Raising a lower bound a few operators at a time: one C≡S bond and one lone pair of the cation [CH+]=S

The cation CHS⁺ (SMILES [CH+]=S). It lies along z. Bond lengths in Å: C–S 1.48. We keep 8 electrons in 7 delocalized RHF/def2-SVP orbitals, named by their main parts, and freeze the other 14. Filled in the mean field: 1 = σ(C–S) + sp(S), 2 = σ(C–S) − sp(S), 3 = πx(C–S), 4 = πy(C–S). Empty: 5 = πx*(C–S), 6 = πy*(C–S), 7 = σ*(C–S).

Let a_p and b_p remove an up and a down electron from orbital p, and E_pq = a_p†a_q + b_p†b_q. Then H = Σ h_pq E_pq + ½ Σ (pq|rs) (E_pq E_rs − δ_qr E_ps) is defined by these rounded integrals, with h_pq = h_qp and (pq|rs) = (qp|rs) = (rs|pq). Any others are set to zero. That can drop small repulsion integrals. With that and the rounding, this H is only a model of the active space. Energies are in millihartree.
h11 = −4642, h22 = −3809, h33 = −3638, h44 = −3638, h55 = −3280, h66 = −3280, h77 = −3306, h12 = −205, h17 = 121, h27 = −220, h35 = 69, h46 = 69
(11|11) = 626, (11|22) = 453, (11|33) = 482, (11|44) = 482, (11|55) = 454, (11|66) = 454, (11|77) = 561, (22|22) = 527, (22|33) = 399, (22|44) = 399, (22|55) = 380, (22|66) = 380, (22|77) = 452, (33|33) = 440, (33|44) = 402, (33|55) = 424, (33|66) = 393, (33|77) = 452, (44|44) = 440, (44|55) = 393, (44|66) = 424, (44|77) = 452, (55|55) = 466, (55|66) = 427, (55|77) = 451, (66|66) = 466, (66|77) = 451, (77|77) = 546
(12|12) = 92, (13|13) = 79, (14|14) = 79, (15|15) = 30, (16|16) = 30, (17|17) = 92, (23|23) = 32, (24|24) = 32, (25|25) = 43, (26|26) = 43, (27|27) = 73, (34|34) = 19, (35|35) = 120, (36|36) = 12, (37|37) = 30, (45|45) = 12, (46|46) = 120, (47|47) = 30, (56|56) = 19, (57|57) = 35, (67|67) = 35
(11|12) = 92, (11|17) = −9, (11|27) = 74, (11|35) = 13, (11|46) = 13, (22|12) = −39, (22|17) = −12, (22|27) = −34, (22|35) = −65, (22|46) = −65, (33|12) = 35, (33|17) = −13, (33|27) = 45, (33|46) = 5, (44|12) = 35, (44|17) = −13, (44|27) = 45, (44|35) = 5, (55|12) = 51, (55|17) = 34, (55|27) = 62, (55|35) = 62, (55|46) = 54, (66|12) = 51, (66|17) = 34, (66|27) = 62, (66|35) = 54, (66|46) = 62, (77|12) = 66, (77|17) = 15, (77|27) = 60, (77|35) = 20, (77|46) = 20
(12|17) = 43, (12|27) = 65, (12|35) = 73, (12|46) = 73, (13|15) = −4, (13|23) = −6, (13|25) = 45, (13|37) = −14, (13|57) = 43, (14|16) = −4, (14|24) = −6, (14|26) = 45, (14|47) = −14, (14|67) = 43, (15|23) = 26, (15|25) = −7, (15|37) = 25, (15|57) = 9, (16|24) = 26, (16|26) = −7, (16|47) = 25, (16|67) = 9, (17|27) = 34, (17|35) = 71, (17|46) = 71, (23|25) = −18, (23|37) = 15, (23|57) = 8, (24|26) = −18, (24|47) = 15, (24|67) = 8, (25|57) = 22, (26|67) = 22, (27|35) = 56, (27|46) = 56, (34|36) = −2, (34|45) = −2, (34|56) = 16, (35|46) = 95, (36|45) = 12, (36|56) = 4, (45|56) = 4

E₀ is the lowest energy of this finite-basis H for 8 electrons with total spin 0. ⟨H⟩ is linear in the moments γ_pq = ⟨E_pq⟩ and Γ(pq|rs) = ⟨E_pq E_rs⟩ − δ_qr γ_ps, the spin-free one- and two-electron reduced density matrices (RDMs). As H is real, we can take the state to be real, with γ_pq = γ_qp and Γ(pq|rs) = Γ(rs|pq) = Γ(qp|sr). Minimizing ⟨H⟩ over all values of the moments that meet a chosen set of necessary conditions is a semidefinite program, and gives a lower bound (the variational 2-RDM method, or bootstrap).

Our operators are the excitations E_pq, the triplet excitations M_pq = √6 b_p†a_q, the singlet pairs S_pq = b_q a_p + b_p a_q, the triplet pairs T_pq = √6 a_q a_p, the hole pairs S† and T†, and c_p = √2 a_p and c†. The square roots only clear fractions. Averaging a state over all directions of its spin leaves γ and Γ unchanged, so we always do so, for trial states too. Then γ and Γ determine the averages of our operators' products. Normal ordering gives
⟨E_pq†E_rs⟩ = δ_pr γ_qs + Γ(qp|rs)
⟨M_pq†M_rs⟩ = 3δ_pr γ_qs − Γ(qp|rs) − 2Γ(qs|rp)
⟨S_pq†S_rs⟩ = Γ(pr|qs) + Γ(ps|qr)
⟨T_pq†T_rs⟩ = Γ(pr|qs) − Γ(ps|qr)

The N-representability conditions that we impose are:
- Sum rules, two for the number of electrons and one for the total spin: Σ γ_pp = 8, Σ_r Γ(pq|rr) = 7γ_pq and Σ_r Γ(pr|rq) = −2γ_pq.
- Box bounds: 0 ≤ γ_pp ≤ 2, 0 ≤ Γ(pp|qq) ≤ 4, and any other γ is within ±1 and Γ within ±2.
- ⟨A†A⟩ ≥ 0 for each single operator A above.
- The square O†O has ⟨O†O⟩ ≥ 0 for every real combination O of the operators in a chosen basis, so that their moment matrix ⟨A†B⟩ is positive semidefinite. It has a block for each type of operator, and the constant 1 counts as type E. Complete blocks give the P (S, T), Q (S†, T†) and G (E, M) conditions.

This H is small enough to diagonalize, so we do that first. To make a trial state, we take the main kets of the exact lowest state, and optimize and round their amplitudes. This trial state, which we don't normalize, gives an upper bound. In its kets, pq creates the singlet pair a_p†b_q† + a_q†b_p†, and pp creates a_p†b_p†.
ψ = 500|11 22 33 44⟩ − 71|11 22 33 66⟩ − 71|11 22 44 55⟩ − 27|11 22 35 46⟩ + 18|11 22 34 56⟩ + 17|11 22 55 66⟩ − 16|11 33 44 55⟩ − 16|11 33 44 66⟩ − 16|11 33 44 77⟩ − 16|22 33 44 77⟩ + 14|11 22 33 46⟩ + 14|11 22 35 44⟩ − 14|11 27 33 46⟩ − 14|11 27 35 44⟩ + 11|13 22 44 57⟩ + 11|14 22 33 67⟩ − 9|11 22 33 77⟩ − 9|11 22 44 77⟩ − 8|11 22 33 55⟩ − 8|11 22 44 66⟩ + 7|12 33 44 77⟩ − 6|17 22 33 46⟩ − 6|17 22 35 44⟩ + 5|11 22 35 66⟩ + 5|11 22 46 55⟩ + 5|11 27 35 66⟩ + 5|11 27 46 55⟩ − 5|22 33 44 55⟩ − 5|22 33 44 66⟩ − 4|17 22 33 44⟩ + 3|11 33 66 77⟩ + 3|11 44 55 77⟩ + 3|17 22 35 66⟩ + 3|17 22 46 55⟩ + 3|22 33 66 77⟩ + 3|22 44 55 77⟩ − 2|11 27 55 66⟩ + 2|11 35 46 77⟩ − 2|13 22 57 66⟩ − 2|14 22 55 67⟩ + 2|22 35 46 77⟩ − |12 35 46 77⟩
Its energy is U ≈ −19717.216, and its correlation energy, counted from its first ket, is 98. The orbitals hold 1.99, 1.99, 1.93, 1.93, 0.07, 0.07 and 0.02 electrons. By the gap we mean U minus the lower bound, and by a gain or loss a rise or fall of the lower bound. We also solve with complete blocks beforehand, and use that bound and E₀ to judge our progress and decide when to stop.

We start from 49 operators, and add 15 by a quick search that, after each solve, takes the candidate with the highest estimated gain per operator. That gives this basis:
Complete blocks: S†, T†
Block E: E17, E27, E33, E35, E46, E53, E64, E72, E77
Block M: M56, M65
Block S: S27, S55, S66, S77
The bound is then −19797.3.

At each step we look for single operators or small groups that would rule out the current minimizer, and shortlist them, mainly by cheap estimates that use ψ. We try each candidate by solving again, and keep the one that raises the bound most per operator. Those that we show or work through are picked afterwards: the winner, and a sample that favours large gains and violations. Choices are made before rounding, and ties or very near ties are broken arbitrarily. Gains, losses and computed bounds follow from the rounded gaps, so a very small gain or loss shows as zero. Moments, matrix entries, weights and other diagnostics are each rounded from unrounded values, so they can disagree in the last digits, or show as zero when small. Numbers are computed in floating point unless they are called proved. Proved bounds are rounded outwards, and the windows between them come from the printed numbers, as do percentages. By the minimizer we mean the optimal moments, taken near their analytic centre if they aren't unique.

In tables, O combines the new operators, and perhaps some already in the basis, so that its square has a negative average at the minimizer.

Step 1. The gap is 80.1. We try 28 candidates, and show 8.
The off-diagonal moments that lower the minimizer's energy most, relative to ψ, are Γ(46|66) = −0.21 (−0.01 in ψ; coefficient 124 in ⟨H⟩, counting every term with this moment), Γ(46|46) = −0.48 (−0.27 in ψ; coefficient 120 in ⟨H⟩), Γ(27|66) = −0.20 (0.00 in ψ; coefficient 124 in ⟨H⟩) and Γ(35|55) = −0.17 (−0.01 in ψ; coefficient 124 in ⟨H⟩).
add | O | ⟨O†O⟩ | in ψ | gain
1 | E46 + 0.9 E35 − 0.6 E33 + 0.4 E53 + 0.4 E64 + 1.1 | −0.089 | 0.14 | 11.8
E11 | E35 + E46 − 0.7 E33 + 0.6 E11 + 0.4 E53 + 0.4 E64 | −0.062 | 0.15 | 5.8
E12 | E12 + 0.7 E77 | −0.026 | 0.011 | 0.9
E66 | E27 + 0.8 E66 + 0.7 E46 + 0.4 E64 | −0.28 | 0.25 | 1.5
M46, M66 | M66 − 0.8 M46 | −0.80 | 0.13 | 0.9
S35 | S35 + 0.9 S77 + 0.7 S55 | −0.60 | 0.10 | 3.0
S46 | S46 + 0.8 S77 + 0.7 S66 | −0.74 | 0.093 | 3.9
T17, T27 | T17 + T27 | −0.21 | 0.026 | 3.3
We keep the constant.

The dual solution is a certificate: it writes ⟨H⟩ as the bound plus nonnegative terms, such as weighted squares. A term's slack is its value in ψ, so the slacks add up to the gap and show where the bound, or ψ, falls short. In a tight certificate, an operator's square can therefore have a large weight only if the operator nearly annihilates ψ. A certificate's split into squares isn't unique, so squares that we quote in different places can come from different splits.

Step 2. The gap is 68.3. We try 27 candidates, and show 8.
Slack in each block or other part of the certificate, leaving out any that rounds to zero: single operators 7, E 15, S 3, S† 36, T† 7.
Terms with most slack, taking at most one from each block: the square of S11† + 0.67 S22† + 0.41 S33† + 0.36 S44† + … with weight 63 has 16; the square of E17 + 0.89 E35 + 0.75 E46 + 0.74 + … with weight 113 has 14.
The minimizer has Γ(17|17) = −0.25 (−0.06 in ψ; coefficient 92 in ⟨H⟩) and Γ(17|35) = −0.21 (−0.09 in ψ; coefficient 142 in ⟨H⟩). For A = E17, B = E53, C = E64 and D = E71,
⟨A†A⟩ = γ77 + Γ(17|71) = 0.038
⟨A†B⟩ = Γ(17|35) = −0.211, ⟨B†B⟩ = γ33 + Γ(35|53) = 1.88
⟨A†C⟩ = Γ(17|46) = −0.148, ⟨B†C⟩ = Γ(35|64) = 0.13, ⟨C†C⟩ = γ44 + Γ(46|64) = 1.87
⟨A†D⟩ = Γ(17|17) = −0.247, ⟨B†D⟩ = Γ(17|53) = 0.06, ⟨C†D⟩ = Γ(17|64) = 0.07, ⟨D†D⟩ = γ11 + Γ(17|71) = 1.96
So O = A + 0.1B + 0.1C + 0.1D has ⟨O†O⟩ = −0.021, against 0.023 in ψ.
Adding E71 gains 9.5.
Other candidates:
add | O | ⟨O†O⟩ | in ψ | gain
E44 | E35 + 0.8 E27 − 0.5 E44 + 0.3 E53 + 0.25 E64 + 0.8 | −0.074 | 0.087 | 10.4
E66 | E27 + 0.9 E46 + 0.9 E66 + 0.4 E64 | −0.27 | 0.27 | 1.1
M36 | M36 − M65 | −0.59 | 0.21 | 0.4
M46, M66, M77 | M46 − 0.8 M66 + 0.8 M77 | −1.6 | 0.18 | 1.5
S12 | S77 − 0.8 S27 + 0.1 S12 | −0.022 | 0.039 | 0.3
S46 | S46 + 0.8 S66 + 0.8 S77 | −0.79 | 0.10 | 4.2
T17, T27 | T17 + T27 | −0.18 | 0.026 | 4.3
We keep E44, which counts the electrons in πy(C–S).

Step 3. The gap is 57.9. We try 27 candidates, and show 11.
(a) The minimizer has Γ(17|17) = −0.26 (−0.06 in ψ; coefficient 92 in ⟨H⟩) and Γ(17|35) = −0.18 (−0.09 in ψ; coefficient 142 in ⟨H⟩). For A = E17, B = E53, C = E64 and D = E71,
⟨A†A⟩ = γ77 + Γ(17|71) = 0.037
⟨A†B⟩ = Γ(17|35) = −0.180, ⟨B†B⟩ = γ33 + Γ(35|53) = 1.89
⟨A†C⟩ = Γ(17|46) = −0.180, ⟨B†C⟩ = Γ(35|64) = 0.11, ⟨C†C⟩ = γ44 + Γ(46|64) = 1.89
⟨A†D⟩ = Γ(17|17) = −0.257, ⟨B†D⟩ = Γ(17|53) = 0.06, ⟨C†D⟩ = Γ(17|64) = 0.06, ⟨D†D⟩ = γ11 + Γ(17|71) = 1.97
So O = A + 0.1B + 0.1C + 0.1D has ⟨O†O⟩ = −0.024, against 0.023 in ψ.
Adding E71 gains 11.0.
(b) The minimizer has Γ(45|65) = −0.16 (0.00 in ψ; coefficient 8 in ⟨H⟩), Γ(35|55) = −0.16 (−0.01 in ψ; coefficient 124 in ⟨H⟩), Γ(33|55) = 0.12, Γ(34|56) = 0.04, Γ(35|53) = −0.01, Γ(36|54) = 0.03, Γ(44|66) = 0.12, Γ(46|64) = −0.01 and Γ(55|55) = 0.14. For O = S55 + 0.8 S35 + 0.8 S46,
⟨O†O⟩ = 2Γ(55|55) + 0.64[Γ(33|55) + Γ(35|53)] + 0.64[Γ(44|66) + Γ(46|64)] + 3.2Γ(35|55) + 3.2Γ(45|65) + 1.28[Γ(34|56) + Γ(36|54)] = 0.28 + 0.07 + 0.07 − 0.51 − 0.51 + 0.09 = −0.51, against 0.11 in ψ.
Adding S35 and S46 gains 3.3, and separately they gain 1.6 and 1.6.
Gains from other candidates: E11 → 2.3; E66 → 0.8; M35, M46 and M77 → 1.1; M36 → 0.3; M45 → 0.3; M63 → 0.0; S22 → 1.6; S22, S35 and S46 → 4.9; S46 → 1.6.
We keep E71, which moves an electron from σ(C–S) + sp(S) to σ*(C–S).

Step 4. The gap is 46.9. We try 27 candidates, and show 11.
Slack by part: single operators 6.4, E 6.6, M 0.2, S 2.3, S† 26.6, T† 4.8.
Terms with most slack: the square of S22† + 0.88 S11† + 0.59 S33† + 0.59 S44† + … with weight 36 has 11; the square of E35 + E46 + 0.87 E17 + 1.19 + … with weight 88 has 6.
(a) The minimizer has Γ(36|56) = −0.161 (0.00 in ψ; coefficient 8 in ⟨H⟩), γ55 = 0.15, γ66 = 0.15, Γ(33|66) = 0.20, Γ(36|63) = −0.15, Γ(55|66) = 0.07 and Γ(56|65) = 0.00. For O = M36 − 0.9 M65,
⟨O†O⟩ = [3γ66 − 2Γ(33|66) − Γ(36|63)] + 0.81[3γ55 − 2Γ(55|66) − Γ(56|65)] + 5.4Γ(36|56) = 0.20 + 0.25 − 0.87 = −0.42, against 0.18 in ψ.
Adding M36 gains 0.2. The new minimizer satisfies this square mainly by moving Γ(36|56) from −0.161 to −0.082.
(b) The minimizer has γ22 = 1.928 (1.99 in ψ), Γ(12|77) = −0.039 (−0.009 in ψ; coefficient 132 in ⟨H⟩), γ77 = 0.02, Γ(12|21) = −1.924 and Γ(77|77) = 0.02. For O = E12 + 0.6 E77,
⟨O†O⟩ = [γ22 + Γ(12|21)] + 0.36[γ77 + Γ(77|77)] + 1.2Γ(12|77) = 0.004 + 0.014 − 0.047 = −0.029, against 0.0093 in ψ.
Adding E12 gains 0.6.
(c) The minimizer has Γ(17|22) = 0.02 (−0.04 in ψ; coefficient −24 in ⟨H⟩) and Γ(17|64) = 0.049 (0.029 in ψ; coefficient 142 in ⟨H⟩). For A = E17, B = E22, C = E46 and D = 1,
⟨A†A⟩ = γ77 + Γ(17|71) = 0.0258
⟨A†B⟩ = Γ(17|22) = 0.0186, ⟨B†B⟩ = γ22 + Γ(22|22) = 3.856
⟨A†C⟩ = Γ(17|64) = 0.0490, ⟨B†C⟩ = Γ(22|46) = 0.076, ⟨C†C⟩ = γ66 + Γ(46|64) = 0.138
⟨A†D⟩ = γ17 = −0.0172, ⟨B†D⟩ = γ22 = 1.928, ⟨C†D⟩ = γ46 = 0.028, ⟨D†D⟩ = 1
So O = A − 0.3B − 0.3C + 0.6D has ⟨O†O⟩ = −0.0064, against 0.0042 in ψ.
Adding E22 gains 3.8.
Gains from other candidates: E11 → 2.1; E21 → 0.4; M45 → 0.2; M63 → 0.0; S11 → 0.2; S33 → 2.0; S44 → 2.0; S46 → 1.4.
We keep E22, which counts the electrons in σ(C–S) − sp(S).

Step 5. The gap is 43.1. We try 25 candidates, and show 13.
(a) The minimizer has Γ(37|37) = −0.24 (−0.03 in ψ; coefficient 30 in ⟨H⟩), Γ(57|57) = −0.044 (0.01 in ψ; coefficient 35 in ⟨H⟩), Γ(33|33) = 1.89, Γ(35|35) = −0.36, Γ(55|55) = 0.13 and Γ(77|77) = 0.02. For O = S77 + 0.7 S55 + 0.3 S33,
⟨O†O⟩ = 2Γ(77|77) + 0.98Γ(55|55) + 0.18Γ(33|33) + 2.8Γ(57|57) + 1.2Γ(37|37) + 0.84Γ(35|35) = 0.04 + 0.13 + 0.34 − 0.12 − 0.29 − 0.30 = −0.20, against 0.15 in ψ.
Adding S33 gains 2.3.
(b) The minimizer has Γ(36|56) = −0.14 (0.00 in ψ; coefficient 8 in ⟨H⟩) and Γ(46|66) = −0.12 (−0.01 in ψ; coefficient 124 in ⟨H⟩). For A = S66, B = S35, C = S46 and D = S44,
⟨A†A⟩ = 2Γ(66|66) = 0.25
⟨A†B⟩ = 2Γ(36|56) = −0.28, ⟨B†B⟩ = Γ(33|55) + Γ(35|53) = 0.07
⟨A†C⟩ = 2Γ(46|66) = −0.24, ⟨B†C⟩ = Γ(34|56) + Γ(36|54) = 0.05, ⟨C†C⟩ = Γ(44|66) + Γ(46|64) = 0.07
⟨A†D⟩ = 2Γ(46|46) = −0.72, ⟨B†D⟩ = 2Γ(34|54) = 0.08, ⟨C†D⟩ = 2Γ(44|46) = 0.13, ⟨D†D⟩ = 2Γ(44|44) = 3.77
So O = A + 0.8B + 0.6C + 0.1D has ⟨O†O⟩ = −0.45, against 0.048 in ψ.
Adding S35, S44 and S46 gains 5.9, and separately they gain 1.6, 2.3 and 1.6.
Gains from other candidates: E25 and E57 → 0.8; M26 and M67 → 0.4; M36 → 0.2; M45 → 0.2; M54 → 0.0; M63 → 0.0; S33, S35 and S46 → 5.9; S35 → 1.6; S44 → 2.3; S46 → 1.6; T17 and T27 → 3.1.
We keep S33, which takes a singlet pair from πx(C–S). To see why S55 and S33 go together, note that S55|11 22 44 55⟩ = S33|11 22 33 44⟩. These kets have amplitudes −71 and 500 in ψ, so they cancel in S55 + 0.14 S33. Its square averages to 0.0085 in ψ, against 0.087 for S55 alone. The new certificate has S33 in the square of S27 + 0.72 S77 + 0.44 S55 + 0.14 S33 + …, with weight 25, and its cross terms with S33 supply 10 of the coefficient 30 of Γ(37|37) in ⟨H⟩.

Step 6. The gap is 40.8. We try 23 candidates, and show 9.
(a) The minimizer has Γ(26|76) = −0.047 (0.00 in ψ; coefficient 44 in ⟨H⟩), Γ(26|62) = −0.12 (−0.07 in ψ; coefficient 43 in ⟨H⟩), γ66 = 0.12, γ77 = 0.02 and Γ(67|76) = −0.02. For O = E26 + E67,
⟨O†O⟩ = [γ66 + Γ(26|62)] + [γ77 + Γ(67|76)] + 2Γ(26|76) = 0.000 + 0.000 − 0.094 = −0.094, against 0.024 in ψ.
Adding E26 and E67 gains 1.2, though neither helps alone.
(b) The minimizer has Γ(47|47) = −0.25 (−0.03 in ψ; coefficient 30 in ⟨H⟩), Γ(67|67) = −0.033 (0.01 in ψ; coefficient 35 in ⟨H⟩), Γ(44|44) = 1.88, Γ(46|46) = −0.35, Γ(66|66) = 0.12 and Γ(77|77) = 0.02. For O = S77 + 0.7 S66 + 0.2 S44,
⟨O†O⟩ = 2Γ(77|77) + 0.98Γ(66|66) + 0.08Γ(44|44) + 2.8Γ(67|67) + 0.8Γ(47|47) + 0.56Γ(46|46) = 0.040 + 0.118 + 0.150 − 0.092 − 0.200 − 0.196 = −0.180, against 0.049 in ψ.
Adding S44 gains 2.8.
(c) The minimizer has Γ(36|56) = −0.17 (0.00 in ψ; coefficient 8 in ⟨H⟩), Γ(33|55) = 0.08 and Γ(35|53) = 0.01. For O = S35 + 0.8 S66,
⟨O†O⟩ = [Γ(33|55) + Γ(35|53)] + 1.28Γ(66|66) + 3.2Γ(36|56) = 0.09 + 0.15 − 0.54 = −0.30, against 0.11 in ψ.
Adding S35 gains 1.7.
Gains from other candidates: M26 and M67 → 0.8; M34 → 0.2; M36 → 0.3; M54 → 0.0; S35, S44 and S46 → 6.4; T17 and T27 → 3.3.
We keep S44, which takes a singlet pair from πy(C–S). Note that S66|11 22 33 66⟩ = S44|11 22 33 44⟩. These kets have amplitudes −71 and 500 in ψ, so they cancel in S66 + 0.14 S44. Its square averages to 0.0085 in ψ, against 0.087 for S66 alone. The new certificate has S44 in the square of S77 + 0.89 S27 + 0.5 S66 + 0.16 S44 + …, with weight 20, and its cross terms with S44 supply 13 of the coefficient 30 of Γ(47|47) in ⟨H⟩.

Step 7. The gap is 38.0. We try 21 candidates, and show 10.
(a) The minimizer has Γ(45|65) = −0.17 (0.00 in ψ; coefficient 8 in ⟨H⟩), γ55 = 0.12, γ66 = 0.12, Γ(44|55) = 0.16, Γ(45|54) = −0.12, Γ(55|66) = 0.02 and Γ(56|65) = 0.01. For O = M45 − 0.9 M56,
⟨O†O⟩ = [3γ55 − 2Γ(44|55) − Γ(45|54)] + 0.81[3γ66 − 2Γ(55|66) − Γ(56|65)] + 5.4Γ(45|65) = 0.16 + 0.25 − 0.92 = −0.51, against 0.18 in ψ.
Adding M45 gains 0.3.
(b) The minimizer has Γ(37|37) = −0.121 (−0.03 in ψ; coefficient 30 in ⟨H⟩), Γ(47|47) = −0.121 (−0.03 in ψ; coefficient 30 in ⟨H⟩), Γ(17|17) = −0.130 (−0.06 in ψ; coefficient 92 in ⟨H⟩), Γ(11|11) = 1.96, Γ(13|13) = 0.01, Γ(14|14) = 0.01, Γ(33|33) = 1.87, Γ(34|34) = 0.02, Γ(44|44) = 1.87 and Γ(77|77) = 0.0214. For O = S77 + 0.07 S11 + 0.06 S33 + 0.06 S44,
⟨O†O⟩ = 2Γ(77|77) + 0.0098Γ(11|11) + 0.0072Γ(33|33) + 0.0072Γ(44|44) + 0.28Γ(17|17) + 0.24Γ(37|37) + 0.24Γ(47|47) + 0.0168Γ(13|13) + 0.0168Γ(14|14) + 0.0144Γ(34|34) = 0.0889 (diagonal) − 0.0939 (cross terms) = −0.0050, against 0.025 in ψ.
Adding S11 gains 0.6.
(c) The minimizer has Γ(17|72) = 0.027 (0.012 in ψ; coefficient 68 in ⟨H⟩), Γ(12|77) = −0.021 (−0.009 in ψ; coefficient 132 in ⟨H⟩), Γ(11|77) = 0.004 (0.028 in ψ), Γ(17|71) = 0.00, Γ(22|77) = 0.02 and Γ(27|72) = 0.02. For O = T17 + T27,
⟨O†O⟩ = [Γ(11|77) − Γ(17|71)] + [Γ(22|77) − Γ(27|72)] + 2[Γ(12|77) − Γ(17|72)] = 0.004 + 0.000 − 0.096 = −0.092, against 0.026 in ψ.
Adding T17 and T27 gains 3.3.
Gains from other candidates: E31 and E57 → 1.8; E41 and E67 → 1.8; M34 → 0.2; M35 and M55 → 0.4; S22 → 1.6; S35 → 1.7; S46 → 1.7.
We keep S35, which takes a singlet pair from πx(C–S) and πx*(C–S). Since S35 takes an electron from the nearly empty πx*(C–S), it nearly annihilates ψ, and its square averages to only 0.055 there. The new certificate has S35 in the square of S27 + 0.33 S55 + 0.27 S66 + 0.18 S35 + …, with weight 36, and its cross terms with S35 supply 6.8 of the coefficient 8 of Γ(36|56) in ⟨H⟩.

Step 8. The gap is 36.3. We try 21 candidates, and show 6.
Off the diagonal, the energy is lowered most by Γ(46|66) = −0.12 (−0.01 in ψ; coefficient 124 in ⟨H⟩), Γ(11|27) = −0.07 (−0.01 in ψ; coefficient 148 in ⟨H⟩), Γ(35|35) = −0.34 (−0.27 in ψ; coefficient 120 in ⟨H⟩) and Γ(46|46) = −0.34 (−0.27 in ψ; coefficient 120 in ⟨H⟩).
add | O | ⟨O†O⟩ | in ψ | gain
E41, E67 | E67 + 0.5 E41 | −0.037 | 0.011 | 1.9
M45 | M45 − 0.9 M56 | −0.56 | 0.18 | 0.3
S11 | S77 + 0.3 S66 + 0.1 S44 + 0.07 S11 + 0.07 S33 | −0.017 | 0.028 | 0.6
S22 | S77 + 0.5 S55 + 0.15 S33 + 0.1 S22 + 0.1 S44 | −0.038 | 0.055 | 1.6
S46 | S46 + 0.8 S55 | −0.33 | 0.11 | 1.9
T17, T27 | T17 + T27 | −0.10 | 0.026 | 3.5
We keep S46, which takes a singlet pair from πy(C–S) and πy*(C–S). Since S46 takes an electron from the nearly empty πy*(C–S), it nearly annihilates ψ, and its square averages to only 0.055 there. The new certificate has S46 in the square of S27 + 0.36 S66 + 0.27 S55 + 0.2 S46 + …, with weight 36, and its cross terms with S46 supply 7.6 of the coefficient 8 of Γ(45|65) in ⟨H⟩.

Step 9. The gap is 34.4. We try 19 candidates, and show 8.
Terms with most slack: the square of S22† + 0.75 S11† + 0.62 S17† + 0.28 S33† + … with weight 71 has 5; the square of E35 + E46 + 0.94 E17 + 1.79 + … with weight 93 has 5.
(a) The minimizer has Γ(37|37) = −0.124 (−0.03 in ψ; coefficient 30 in ⟨H⟩), Γ(27|27) = −0.141 (−0.06 in ψ; coefficient 73 in ⟨H⟩), Γ(35|35) = −0.334 (−0.27 in ψ; coefficient 120 in ⟨H⟩), Γ(22|22) = 1.97, Γ(23|23) = 0.04, Γ(25|25) = −0.144, Γ(33|33) = 1.88, Γ(55|55) = 0.113, Γ(57|57) = 0.0078 and Γ(77|77) = 0.0213. For O = S77 + 0.5 S55 + 0.14 S33 + 0.1 S22,
⟨O†O⟩ = 2Γ(77|77) + 0.5Γ(55|55) + 0.0392Γ(33|33) + 0.02Γ(22|22) + 2Γ(57|57) + 0.56Γ(37|37) + 0.4Γ(27|27) + 0.28Γ(35|35) + 0.2Γ(25|25) + 0.056Γ(23|23) = 0.2122 (diagonal) − 0.2303 (cross terms) = −0.0181, against 0.032 in ψ.
Adding S22 gains 1.7.
(b) The minimizer has Γ(13|57) = −0.065 (−0.03 in ψ; coefficient 86 in ⟨H⟩), Γ(57|75) = −0.021 (0.000 in ψ; coefficient 35 in ⟨H⟩), γ11 = 1.98, γ77 = 0.021 and Γ(13|31) = −1.87. For O = E57 + 0.5 E31,
⟨O†O⟩ = [γ77 + Γ(57|75)] + 0.25[γ11 + Γ(13|31)] + Γ(13|57) = 0.000 + 0.028 − 0.065 = −0.037, against 0.011 in ψ.
Adding E31 and E57 gains 2.1, though neither helps alone.
(c) The minimizer has Γ(12|77) = −0.028 (−0.009 in ψ; coefficient 132 in ⟨H⟩), Γ(17|72) = 0.027 (0.012 in ψ; coefficient 68 in ⟨H⟩), Γ(11|77) = 0.004 (0.028 in ψ), Γ(17|71) = 0.00, Γ(22|77) = 0.02 and Γ(27|72) = 0.02. For O = T17 + T27,
⟨O†O⟩ = [Γ(11|77) − Γ(17|71)] + [Γ(22|77) − Γ(27|72)] + 2[Γ(12|77) − Γ(17|72)] = 0.004 + 0.000 − 0.110 = −0.106, against 0.026 in ψ.
Adding T17 and T27 gains 3.8.
Gains from other candidates: E12 → 0.8; M26 and M67 → 0.2; M35, M66 and M77 → 0.3; S11 → 0.6; S17 → 0.7.
We keep T17 and T27.

Step 10. The gap is 30.6. We try 22 candidates, and show 8.
Slack by part: single operators 2.8, E 3.7, S 1.9, S† 15.5, T 1.6, T† 5.1.
(a) The minimizer has Γ(25|75) = −0.028 (0.000 in ψ; coefficient 44 in ⟨H⟩). For A = S27, B = S55, C = S33 and D = S22,
⟨A†A⟩ = Γ(22|77) + Γ(27|72) = 0.0383
⟨A†B⟩ = 2Γ(25|75) = −0.0558, ⟨B†B⟩ = 2Γ(55|55) = 0.213
⟨A†C⟩ = 2Γ(23|73) = 0.001, ⟨B†C⟩ = 2Γ(35|35) = −0.659, ⟨C†C⟩ = 2Γ(33|33) = 3.76
⟨A†D⟩ = 2Γ(22|27) = −0.085, ⟨B†D⟩ = 2Γ(25|25) = −0.260, ⟨C†D⟩ = 2Γ(23|23) = 0.07, ⟨D†D⟩ = 2Γ(22|22) = 3.95
So O = A + 0.7B + 0.1C + 0.07D has ⟨O†O⟩ = −0.0070, against 0.035 in ψ.
Adding S22 gains 1.2.
(b) The minimizer has Γ(36|65) = −0.14 (0.01 in ψ; coefficient 8 in ⟨H⟩) and Γ(56|56) = 0.06 (0.01 in ψ; coefficient 19 in ⟨H⟩). For A = M36, B = M56 and C = M65,
⟨A†A⟩ = 3γ66 − 2Γ(33|66) − Γ(36|63) = 0.14
⟨A†B⟩ = −2Γ(35|66) − Γ(36|65) = 0.19, ⟨B†B⟩ = 3γ66 − 2Γ(55|66) − Γ(56|65) = 0.24
⟨A†C⟩ = −3Γ(36|56) = 0.07, ⟨B†C⟩ = −3Γ(56|56) = −0.18, ⟨C†C⟩ = 3γ55 − 2Γ(55|66) − Γ(56|65) = 0.24
So O = A − B − 0.7C has ⟨O†O⟩ = −0.23, against 0.20 in ψ.
Adding M36 gains 0.1.
Gains from other candidates: E31 and E57 → 0.5; E55 → 0.0; E66 → 0.0; M36 and M45 → 0.1; M46, M55 and M77 → 0.3; S36, S45 and S56 → 0.4.
We keep S22, which takes a singlet pair from σ(C–S) − sp(S). The new certificate has S22 in the square of S77 + 0.94 S27 + 0.52 S55 + 0.12 S22 + …, with weight 19.

Step 11. The gap is 29.36. We try 37 candidates, and show 7.
Gains from some candidates: E12 → 0.83; E47 and E67 → 0.32; M34 and M43 → 0.06; M35, M66 and M77 → 0.37; M36 and M45 → 0.15; S11 → 0.80; S17 → 0.79.
A larger group can help where its members can't. So when progress is slow, we may also add many of a block's operators at once, and repeatedly drop those that the certificate needs least. Of the groups along the way that are small enough for one step (never over 14) and keep over 15% of the gain that the pruning starts with, we take the one that gains most per operator. Blocks that are hardly violated or lack fewer than four operators are left out. A dash means that the operators added gain too little to be worth pruning, or that pruning left no such group.
block | lowest eigenvalue if complete | missing operators | gain from all | group left by pruning | its gain | per operator
E | −0.19 | 37 | 14.59 | E12, E15, E16, E31, E32, E37, E41, E42, E47, E57, E61, E67, E73, E74 | 8.68 | 0.62
M | −0.56 | 47 | 8.15 | M11, M27, M33, M44, M46, M55, M66, M77 | 3.65 | 0.46
S | −0.21 | 19 | 4.05 | S11, S56 | 0.80 | 0.40
T | −0.14 | 19 | 1.07 | – | – | –
We keep E12, which moves an electron from σ(C–S) − sp(S) to σ(C–S) + sp(S).

Step 12. The gap is 28.53. We try 17 candidates, and show 7.
add | O | ⟨O†O⟩ | in ψ | gain
E15, E57 | E15 + 0.9 E57 | −0.10 | 0.017 | 0.46
E16, E67 | E16 + 0.9 E67 | −0.10 | 0.017 | 0.46
M36 | M36 − 0.8 M56 | −0.045 | 0.12 | 0.04
M45 | M45 − 0.8 M65 | −0.045 | 0.12 | 0.04
M46, M55, M77 | M46 − M55 + 0.8 M77 | −0.87 | 0.26 | 0.39
S17 | S17 + 0.7 S55 + 0.1 S33 | −0.11 | 0.024 | 1.05
S36, S45, S56 | S56 + 0.7 S36 + 0.7 S45 | −0.39 | 0.070 | 0.60
We keep S17, which takes a singlet pair from σ(C–S) + sp(S) and σ*(C–S). The new certificate has S17 in the square of S27 + 0.43 S55 + 0.43 S66 + 0.4 S17 + …, with weight 28, and its cross terms with S17 supply 22 of the coefficient 68 of Γ(17|72) in ⟨H⟩.

Step 13, showing only what we keep:
step | gap | add | O | ⟨O†O⟩ | in ψ | gain
13 | 27.48 | S11 | S77 + 0.07 S11 + 0.07 S33 + 0.07 S44 + 0.05 S22 | −0.011 | 0.030 | 0.69

Step 14. The gap is 26.79. We try 32 candidates, and show 6.
Off the diagonal, the energy is lowered most by Γ(11|27) = −0.06 (−0.01 in ψ; coefficient 148 in ⟨H⟩), Γ(35|35) = −0.33 (−0.27 in ψ; coefficient 120 in ⟨H⟩), Γ(46|46) = −0.33 (−0.27 in ψ; coefficient 120 in ⟨H⟩) and Γ(17|17) = −0.12 (−0.06 in ψ; coefficient 92 in ⟨H⟩).
Gains from some candidates: E11 → 0.33; E36 and E56 → 0.34; E55 → 0.00; M46 and M55 → 0.32; S36, S45 and S56 → 0.55; T12 → 0.03.
We again try pruning whole blocks.
block | lowest eigenvalue if complete | missing operators | gain from all | group left by pruning | its gain | per operator
E | −0.14 | 36 | 12.43 | E15, E16, E31, E32, E37, E41, E42, E47, E57, E67, E73, E74 | 6.27 | 0.52
M | −0.45 | 47 | 6.77 | M11, M33, M44, M55, M66 | 2.85 | 0.57
S | −0.20 | 17 | 2.60 | S12, S13, S14, S34, S37, S47, S56, S57, S67 | 1.76 | 0.20
T | −0.11 | 19 | 1.09 | T15, T16, T23, T24, T25, T26, T37, T47, T57, T67 | 0.99 | 0.10
We keep M11, M33, M44, M55 and M66.

With 19 operators added, the bound is −19741.16 and the gap is 23.94. We stop here to keep the program small.

Gains from completing one block: E → 9.86; M → 3.92; S → 1.08; T → 1.24.
Completing every block, which gives all of P, Q and G, would leave a gap of 8.61. Adding the T1 and T2 conditions as well, ⟨O†O + OO†⟩ ≥ 0 for every cubic O, would leave 2.209.

To see which of the first 13 choices still matter, we take each out of the final basis in turn:
operators | gain when added | loss if removed now
1 | 11.8 | 23.7
E44 | 10.4 | 9.2
E71 | 11.0 | 7.5
E22 | 3.8 | 4.78
S33 | 2.3 | 2.62
S44 | 2.8 | 2.62
S35 | 1.7 | 3.26
S46 | 1.9 | 3.26
T17, T27 | 3.8 | 2.95
S22 | 1.2 | 1.18
E12 | 0.83 | 1.60
S17 | 1.05 | 0.77
S11 | 0.69 | 0.88

Call an orbital full if it holds over 1.5 electrons in ψ, empty if under 0.5, and otherwise half-full. This is what the bound loses when a whole class of operators is taken out of the basis, leaving aside the constant and any linear operators:
block | takes electrons from | puts them into | operators | loss
E | full | full | 4 | 33.6
E | empty | full | 4 | 418
E | full | empty | 4 | 401
E | empty | empty | 1 | 84.9
M | full | full | 3 | 2.53
M | empty | empty | 4 | 2.45
S | full, full | – | 4 | 6.6
S | empty, full | – | 4 | 13.5
S | empty, empty | – | 3 | 81.2
S† | – | full, full | 10 | 1328
S† | – | empty, full | 12 | 1177
S† | – | empty, empty | 6 | 205.4
T | empty, full | – | 2 | 2.95
T† | – | full, full | 6 | 288
T† | – | empty, full | 12 | 660
T† | – | empty, empty | 3 | 1.32

The sum-of-squares certificate for the conditions that we chose, rounded to rational numbers and verified in exact arithmetic, proves E₀ ≥ −19741.16. These are some of its main squares:
weight | operator | slack
196 | E27 + 0.71 E17 + 0.35 E35 + 1.07 + … | 1.2
110 | E35 + 0.58 E46 + 0.35 E12 + 1.28 + … | 1.6
73 | E46 + 0.22 E12 − 0.2 E22 + 0.81 + … | 0.6
51 | M33 + 0.97 M44 + 0.8 M55 + 0.77 M66 + … | 0.8
40 | S33† − 0.21 S35† + 0.17 S55† + 0.06 S27† + … | 0.4
40 | S44† − 0.21 S46† + 0.17 S66† + 0.06 S27† + … | 0.4
Note that S33†|11 22 44 55⟩ = S55†|11 22 33 44⟩. These kets have amplitudes −71 and 500 in ψ, so they cancel in S33† + 0.14 S55†. Its square averages to 0.0055 in ψ, against 0.084 for S33† alone.

With the trial state, we have proved −19741.16 ≤ E₀ ≤ −19717.21, a window of 23.95, or 24% of ψ's correlation energy. Our earlier diagonalization gave E₀ ≈ −19718.56, so the lower bound is off by 22.60 and the upper by 1.35.